Slowest relaxation of a stirred mixture of 4 species

N particles react by
2A ⇌ A + B, k = 1 forward, 1 back
2A ⇌ 2B, k = 1 forward, 1 back
A + B ⇌ 2B, k = 1 forward, 1 back
A + C ⇌ B + C, k = 1 forward, 1 back
A + D ⇌ B + D, k = 2 forward, 2 back
A + D ⇌ 2C, k = 4 forward, 1 back
B + D ⇌ 2C, k = 8 forward, 2 back
at rates k·nn′/N, or k·n(n − 1)/N for like reactants. Bound the master equation's least nonzero decay rate Δ, over all compositions, as N → ∞.

All bounds are rounded outwards (lower ones down, upper ones up). The percentage width comes from the printed bounds.

Write dp/dt = −Hp/N. Detailed balance holds at A:B:C:D = 1:1:2:1, so H is similar to a sum of positive terms hᵢⱼ, one for each pair of particles. It conserves n(C) + 2n(D). Two particles: H = [[4,−1,−2], [−2,2,−2], [−2,−1,4]] on AA,AB,BB; H = [[1,−1], [−1,1]] on AC,BC; H = [[6,−2,−2], [−2,10,−4], [−4,−8,6]] on AD,BD,CC; and H = 0 on any other pair. So a pair term has norm 14.

Upper bounds. The fractions obey a′ = −3a² − ac − 6ad + 3b² + bc + 2bd + c², b′ = 3a² + ac + 2ad − 3b² − bc − 10bd + 2c², c′ = 8ad + 16bd − 6c², d′ = −4ad − 8bd + 3c². Near an equilibrium, linear observables are eigenfunctions up to an error of order 1/√N, so each nonzero eigenvalue x of the linearized dynamics is at least Δ. Among the species present, its matrix is minus the Jacobian. For absent species it is instead minus the rate matrix of one such particle in that background, which counts as lost when a reaction leaves two of them. A search for equilibria with low x gave these examples. By composition A:B:C:D,
0:0:0:1 has [[6,−2,0,0], [−2,10,0,0], [0,0,0,0], [0,0,0,0]], x²(x² − 16x + 56) = 0, so Δ ≤ 8 − 2√2 ≤ 5.172.
1:1:0:0 has [[3,−3,0,0], [−3,3,0,0], [0,0,0,0], [0,0,0,6]], x²(x − 6)² = 0, so Δ ≤ 6.
16:16:24:9 has [[174,−138,−48,64], [−138,210,−96,128], [−72,−144,288,−384], [36,72,−144,192]]/65, x²(4225x² − 56160x + 173016) = 0, so Δ ≤ 4.852.
1:1:2:1 has [[14,−10,−4,4], [−10,18,−8,8], [−8,−16,24,−24], [4,8,−12,12]]/5, x²(25x² − 340x + 1064) = 0, so Δ ≤ (34 − 2√23)/5 ≤ 4.882.
1:1:4:4 has [[17,−9,−4,2], [−9,25,−8,4], [−16,−32,24,−12], [8,16,−12,6]]/5, x²(25x² − 360x + 1204) = 0, so Δ ≤ (36 − 2√23)/5 ≤ 5.282.

Lower bounds. H² sums products of pair terms that coincide (≥ 0), share one particle (T) or are disjoint (R ≥ 0). If T + tR ≥ κH for n particles and some fixed t, averaging over the n-subsets of N particles gives T + tR(n − 3)/(N − 3) ≥ κH(N − 2)/(n − 2). For large N the left side is at most H², so Δ ≥ κ/(n − 2). For n = 3, κ is the least generalized eigenvalue away from the zero mode. On the classes of connected states on which H acts:
AAA,AAB,ABB,BBB: H = [[12,−2,−2,0], [−6,8,−4,−6], [−6,−4,8,−6], [0,−2,−2,12]], T = [[102,−24,−18,24], [−72,66,−24,−54], [−54,−24,66,−72], [24,−18,−24,102]], (κ − 6)(κ − 8)(2κ − 21) = 0, κ = 6
AAC,ABC,BBC: H = [[6,−2,−2], [−4,4,−4], [−2,−2,6]], T = [[22,−10,−2], [−20,20,−20], [−2,−10,22]], (κ − 3)(κ − 5) = 0, κ = 3
AAD,ABD,ACC,BBD,BCC: H = [[16,−3,−2,−2,0], [−6,18,−4,−6,−2], [−8,−8,8,0,−2], [−2,−3,0,24,−4], [0,−4,−2,−16,8]], T = [[176,−60,−20,−48,18], [−120,208,−28,−168,−4], [−80,−56,36,96,−12], [−48,−84,24,368,−62], [72,−8,−12,−248,60]], 769κ⁴ − 28004κ³ + 326136κ² − 1286320κ + 1172800 = 0, κ = 1.287
ACD,BCD,CCC: H = [[7,−3,−6], [−3,11,−12], [−4,−8,18]], T = [[32,12,−66], [12,88,−150], [−44,−100,216]], 17κ² − 260κ + 668 = 0, κ = 3.267
ADD,BDD,CCD: H = [[12,−4,−2], [−4,20,−4], [−8,−16,6]], T = [[80,−64,−4], [−64,208,−36], [−16,−144,40]], κ² − 16κ + 56 = 0, κ = 8 − 2√2
So Δ ≥ 1.28.
For n = 4, t = 1, κ is the least generalized eigenvalue away from the zero mode. On the worst classes of connected states on which H acts:
AAAC,AABC,ABBC,BBBC: H = [[15,−3,−2,0], [−9,11,−6,−6], [−6,−6,11,−9], [0,−2,−3,15]], T + R = [[192,−56,−20,36], [−168,152,−76,−60], [−60,−76,152,−168], [36,−20,−56,192]], (7κ − 60)(3κ − 44)(5κ − 76) = 0, κ = 60/7
AAAD,AABD,AACC,ABBD,ABCC,BBBD,BBCC: H = [[30,−4,−2,−2,0,0,0], [−12,30,−4,−8,−2,−6,0], [−12,−8,14,0,−3,0,−2], [−6,−8,0,34,−4,−12,−2], [0,−8,−6,−16,12,0,−6], [0,−2,0,−4,0,42,−4], [0,0,−2,−4,−3,−24,14]], T + R = [[774,−184,−56,−82,22,48,8], [−552,802,−80,−384,−24,−294,60], [−336,−160,168,144,−48,96,−24], [−246,−384,72,994,−102,−744,−8], [264,−96,−96,−408,168,384,−96], [48,−98,16,−248,32,1446,−156], [48,120,−24,−16,−48,−936,216]], κ = 6.808
AACD,ABCD,ACCC,BBCD,BCCC: H = [[18,−4,−6,−2,0], [−8,20,−12,−8,−6], [−8,−8,21,0,−3], [−2,−4,0,26,−12], [0,−4,−3,−16,21]], T + R = [[286,−74,−138,−42,66], [−148,388,−246,−212,−66], [−184,−164,360,128,−72], [−42,−106,96,606,−360], [88,−44,−72,−480,432]], κ = 6.556
AADD,ABDD,ACCD,BBDD,BCCD,CCCC: H = [[28,−5,−2,−2,0,0], [−10,34,−4,−10,−2,0], [−16,−16,14,0,−4,−12], [−2,−5,0,44,−4,0], [0,−8,−4,−32,18,−24], [0,0,−4,0,−8,36]], T + R = [[656,−232,−48,−80,26,24], [−464,960,−104,−624,−32,96], [−384,−416,228,320,20,−408], [−80,−312,40,1552,−178,96], [208,−128,20,−1424,460,−888], [64,128,−136,256,−296,1080]], κ = 7.945
ADDD,BDDD,CCDD: H = [[18,−6,−2], [−6,30,−4], [−12,−24,6]], T + R = [[240,−192,−8], [−192,624,−72], [−48,−432,80]], κ² − 32κ + 224 = 0, κ = 16 − 4√2
So Δ ≥ 3.27.

Lower bounds on Δ as n grows. Knabe's version uses only the n-particle gap ε and the pair term's norm, and the other columns are κ/(n − 2):
n | largest matrix | gap ε of H ≥ | Knabe (ε − 14)/(n − 2) | t = 0 | t = 1 | t = 100 | seconds
3 | 5 | 7.212 | none | 1.28 | 1.28 | 1.28 | 0.05
4 | 7 | 12.38 | none | 2.76 | 3.27 | 30/7 | 0.07
5 | 9 | 17.4 | 17/15 | 3.31 | 3.83 | 4.55 | 0.1
7 | 15 | 27.29 | 2.658 | 3.75 | 4.27 | 4.67 | 0.1
10 | 26 | 41.95 | 3.49 | 4.05 | 4.50 | 4.73 | 0.2
15 | 51 | 66.31 | 4.02 | 4.26 | 4.63 | 4.777 | 0.4
25 | 126 | 114.8 | 4.38 | 4.41 | 4.73 | 4.807 | 2

So 4.807 ≤ Δ ≤ 4.852, a width of 0.93% of the upper bound. A worst state (uncertified) at n = 25, t = 100 has mean composition 25:24:37:14%, against 25:25:37:14% (100% in all before rounding) for the best equilibrium above.